Zero-point energy of FOCl with the exact kinetic energy

In FOCl, let ρ₁ and ρ₂ be the vectors from the central O to F and Cl, in units of 1.441 and 1.678 Å, and θ the angle between them. Put uᵢ = 1/|ρᵢ|, zᵢ = 1 − uᵢ and d = cos θ + 0.3. With the commonest isotopes and the centre of mass removed, in cm⁻¹,

H = −0.4273∇₁² − 0.1712∇₂² − (0.7124∇₁ + 0.6118∇₂)² + V₁ + V₂ + (0.4273u₁² + 0.1712u₂²)(61700d² + 12800d³) + W,
V₁ = 201000z₁² − 201000z₁³ + 4000000z₁⁶,
V₂ = 234000z₂² − 224000z₂³ + 4000000z₂⁶,
W = 120000z₁z₂ − 19000z₁u₁d − 21000z₂u₂d.

The potential was fitted to B3LYP/def2-TZVPP gradients near equilibrium, except for the sixth powers, which were added to keep each Vᵢ above most of its quadratic term. The rounded numbers define H. Bound the lowest of its levels E₀ ≤ E₁ ≤ … with zero angular momentum. All claims are about this model, not about experiment.

Bounds, including any figure marked "at least", are rounded outwards (lower ones down, upper ones up), and the coefficients of inequalities in the safe direction. Gaps and percentages come from the printed bounds.

Three steps lead to a solvable operator below H. The term with the sum of gradients is the central O atom's kinetic energy, which is nonnegative and is dropped. By Sturm's theorem V₁ ≥ 165000z₁² and V₂ ≥ 193000z₂². And completing squares, 120000z₁z₂ ≥ −45900z₁² − 78500z₂², −19000z₁u₁d ≥ −11200z₁² − 19000·0.4273u₁²d² and −21000z₂u₂d ≥ −33900z₂² − 19000·0.1712u₂²d².

At zero angular momentum ψ depends only on the lengths ρᵢ and on c = cos θ, and on ρ₁ρ₂ψ each −∇ᵢ² acts as −∂²/∂ρᵢ² + uᵢ²L², with L² = −∂_c(1 − c²)∂_c. What is left therefore separates, since both bonds see the same angular operator L² + 42700d² + 12800d³. Its lowest levels λ are at least 196.21 and 588.57, as found in Legendre polynomials with the potential among high degrees replaced by its minimum.

Each bond is then a Kratzer problem k(−∂²/∂ρ² + λu²) + Dz², with levels D(1 − g/n²) for g = D/k and n = v + ½ + √(g + λ + ¼), v = 0, 1, …. For O–F, k = 0.4273 and D = 165000 − 45900 − 11200 = 107900, so g ≈ 252516 and the lowest has n − √g ≈ 0.695441 and an energy of at least 298.03. For O–Cl, k = 0.1712 and D = 193000 − 78500 − 33900 = 80600, so g ≈ 470794 and the lowest has n − √g ≈ 0.643147 and an energy of at least 150.88. Adding the two bonds' energies at the same λ, for quanta (v₁, v₂, angular), gives E₀ ≥ 448.91 from (0, 0, 0), E₁ ≥ 682.47 from (0, 0, 1), E₂ ≥ 682.68 from (0, 1, 0) and E₃ ≥ 875.3 from (1, 0, 0) (200 ms).

That bound on E₀ is 515 under the best upper bound below, or 53% of E₀. In the best trial state below (uncertified), the central atom's kinetic energy accounts for 258 of it, the lowered stretching curves for 71 and the cross terms for 148; the other 38 is gained by relaxing the state.

Temple's inequality needs a bound on E₁ above E₀ ≈ 963.9, and 682.47 is below it. Call the separable operator H₀. The levels of H₀ + t(H − H₀) rise with t, so a lower bound at one t holds at all larger t, and for H. If at some t a level's Ritz value is under the known bound on the next, Lehmann's method bounds that level and all lower ones from below. Starting from the separable state (2, 0, 1), with 520 functions (31 s):

t | known | Ritz value of the level beneath, at this t | new bounds
0.04 | E₂₂ ≥ 1530.76 | 1486.1 | E₂₁ ≥ 1486, E₁₃ ≥ 1356.9
0.08 | E₁₃ ≥ 1356.9 | 1318.6 | E₁₂ ≥ 1318.6, E₇ ≥ 1205.1
0.16 | E₇ ≥ 1205.1 | 1170.3 | E₆ ≥ 1170.2
0.18 | E₆ ≥ 1170.2 | 1143.7 | E₅ ≥ 1143.6
0.22 | E₅ ≥ 1143.6 | 1121.2 | E₄ ≥ 1121.1, E₃ ≥ 1093.2
0.38 | E₃ ≥ 1093.2 | 1078.5 | E₂ ≥ 1078.4
0.54 | E₂ ≥ 1078.4 | 1059.6 | E₁ ≥ 1059.6

Now take ρ₁^465.1 exp(−464ρ₁) ρ₂^655.9 exp(−655ρ₂) (1 − cos θ)^90(1 + cos θ)^49 times a polynomial in ρ₁, ρ₂ and cos θ. All integrals are rational multiples of its norm (4.5 s). The Ritz energy ε is an upper bound, and with E₁ ≥ 1059.6 and the variance σ², Temple's lower bound is ε − σ²/(1059.6 − ε), provided that the denominator is positive.

degree | functions | ε | σ² | Temple's bound | gap/E₀
0 | 1 | 1031.3 | 79080 | below 0 | –
2 | 10 | 971.9 | 15760 | 792.1 | 19%
4 | 35 | 964.9 | 2747 | 935.8 | 3.0%
6 | 84 | 964.1 | 398.4 | 959.8 | 0.45%
8 | 165 | 963.95 | 50.84 | 963.41 | 0.056%
10 | 286 | 963.934 | 6.004 | 963.870 | 0.0066%

So 963.870 ≤ E₀ ≤ 963.934 for FOCl. The harmonic frequencies of this H are 860.27, 699.25 and 375.59, and half their sum, 967.555, is too high by at least 3.6. The best state has ⟨z₁⟩ = 0.00392, ⟨z₂⟩ = 0.00184 and ⟨d⟩ = 0.00013, uncertified.

Gaps and ratios use the printed bounds unless stated. Intermediate decimals and uncertified values are each rounded from full precision. The final lower bound is the row of degree 10.